Frustrating spins 1/2 on a 12-site fragment of the face-centred cubic lattice

All 12 sites have spin s = 1/2. H = Σ J Sᵢ·Sⱼ over 20 bonds:
J = 2 on 1–5, 2–6, 3–5, 4–6, 5–8, 6–11, 7–9, 10–12
J = 1 on 5–10, 6–9, 7–10, 9–12
J = x on 1–2, 1–3, 2–4, 3–4, 5–7, 6–12, 8–10, 9–11
As x rises from 0, bound the first point x* at which the ground state's total spin changes.

Bounds are rounded outwards (lower ones down, upper ones up), and the intercepts and slopes of the states' lines are rounded up. Percentages come from the printed bounds.

Write H = A + xB. For x ≤ 0, Lieb–Mattis applies to the sublattices {1,2,3,4,8,9,10,11} and {5,6,7,12}, of spins 8×1/2 = 4 and 4×1/2 = 2, so S = 2. Let E be the lowest energy with S = 2, and F that of the other 6 sectors. Certified diagonalization (<0.1 s) gives, at x = 0:
S | multiplets | energy ≥ | slope ⟨B⟩ ≤
0 | 132 | −8.307 | −0.084
1 | 297 | −8.314 | 0.317
2 | 275 | −8.329 | 1.113
3 | 154 | −6.745 | 1.155
4 | 54 | −3.968 | 1.201
5 | 11 | 0.499 | 1.728
The one sector left out has energy ≥ 4.999.

Split B into solvable pieces, with S(…) summing spins:
  S(1,4)·S(2,3) ≥ −1×(1 + 1) = −2
  S₅·S₇ ≥ −(1/2)×(1/2 + 1) = −0.75; likewise S₆·S₁₂
  S₈·S₁₀ ≥ −(1/2)×(1/2 + 1) = −0.75; likewise S₉·S₁₁
So B ≥ −2 − 2×0.75 − 2×0.75 = −5. By Weyl, F ≥ −8.314 − 5x while E's state at x = 0 gives E ≤ −8.328 + 1.113x, so x* ≥ 0.014/6.113 ≥ 0.00229.

E and F are concave, so they lie above their chords and below their states' lines ⟨A⟩ + x⟨B⟩. The spin holds while one of E's lines is under F's chords, and has changed once one of F's lines is under E's chords. A coarse scan first finds the spin changed at x = 0.5, so start there.
x = 0.5: E ≥ −7.878 with line −8.211 + 0.668x, and F ≥ −8.456 (S = 0) with line −8.171 − 0.569x.
  −8.328 + 1.113x minus F's chord is −0.014 at 0 and 0.6845 at 0.5, so x* ≥ 0.5×0.014/0.6985 ≥ 0.010.
  S = 1's line from x = 0, −8.313 + 0.317x, minus E's chord is 0.016 at 0 and −0.2765 at 0.5, so x* ≤ 0.5×0.016/0.2925 ≤ 0.028.
x = 0.02: E ≥ −8.3065 with line −8.3284 + 1.0981x, and F ≥ −8.3082 (S = 0) with line −8.3061 − 0.0988x.
  −8.3284 + 1.0981x minus F's chord is −0.0144 at 0 and 0.001762 at 0.02, so x* ≥ 0.02×0.0144/0.016162 ≥ 0.01781.
  −8.3061 − 0.0988x minus E's chord is 0.0229 at 0 and −0.001576 at 0.02, so x* ≤ 0.02×0.0229/0.024476 ≤ 0.01872.
x = 0.018: E ≥ −8.3087 with line −8.3284 + 1.0996x, and F ≥ −8.3083 (S = 1) with line −8.3137 + 0.3026x.
  [0, 0.018] is safe: at worst, at 0.018, −8.3086 < −8.3083.
  −8.3284 + 1.0981x minus F's chord is −0.0003342 at 0.018 and 0.001762 at 0.02, so x* ≥ 0.018 + 0.002×0.0003342/0.0020962 ≥ 0.01831.
  −8.3137 + 0.3026x minus E's chord is 0.0004468 at 0.018 and −0.001148 at 0.02, so x* ≤ 0.018 + 0.002×0.0004468/0.0015948 ≤ 0.01857.
x = 0.0187: E ≥ −8.308 with line −8.3284 + 1.099x, and F ≥ −8.3081 (S = 1) with line −8.3137 + 0.302x.
  −8.3284 + 1.0981x minus F's chord is −0.0003342 at 0.018 and 0.00023447 at 0.0187, so x* ≥ 0.018 + 0.0007×0.0003342/0.00056867 ≥ 0.01841.

So 0.01841 ≤ x* ≤ 0.01857. The width is 0.87% of the lower end, and Weyl's bound reached 12% of that end. To first order in x, S = 0 would cross at (−8.307 + 8.329)/(1.113 + 0.084) ≈ 0.0184. Classical spins start to cant near 0.115. Further diagonalization finds a ground state with S = 1 at x = 0.0187; S = 0 at x = 0.5, 1, 1.5, 2, 3, 5 and 10.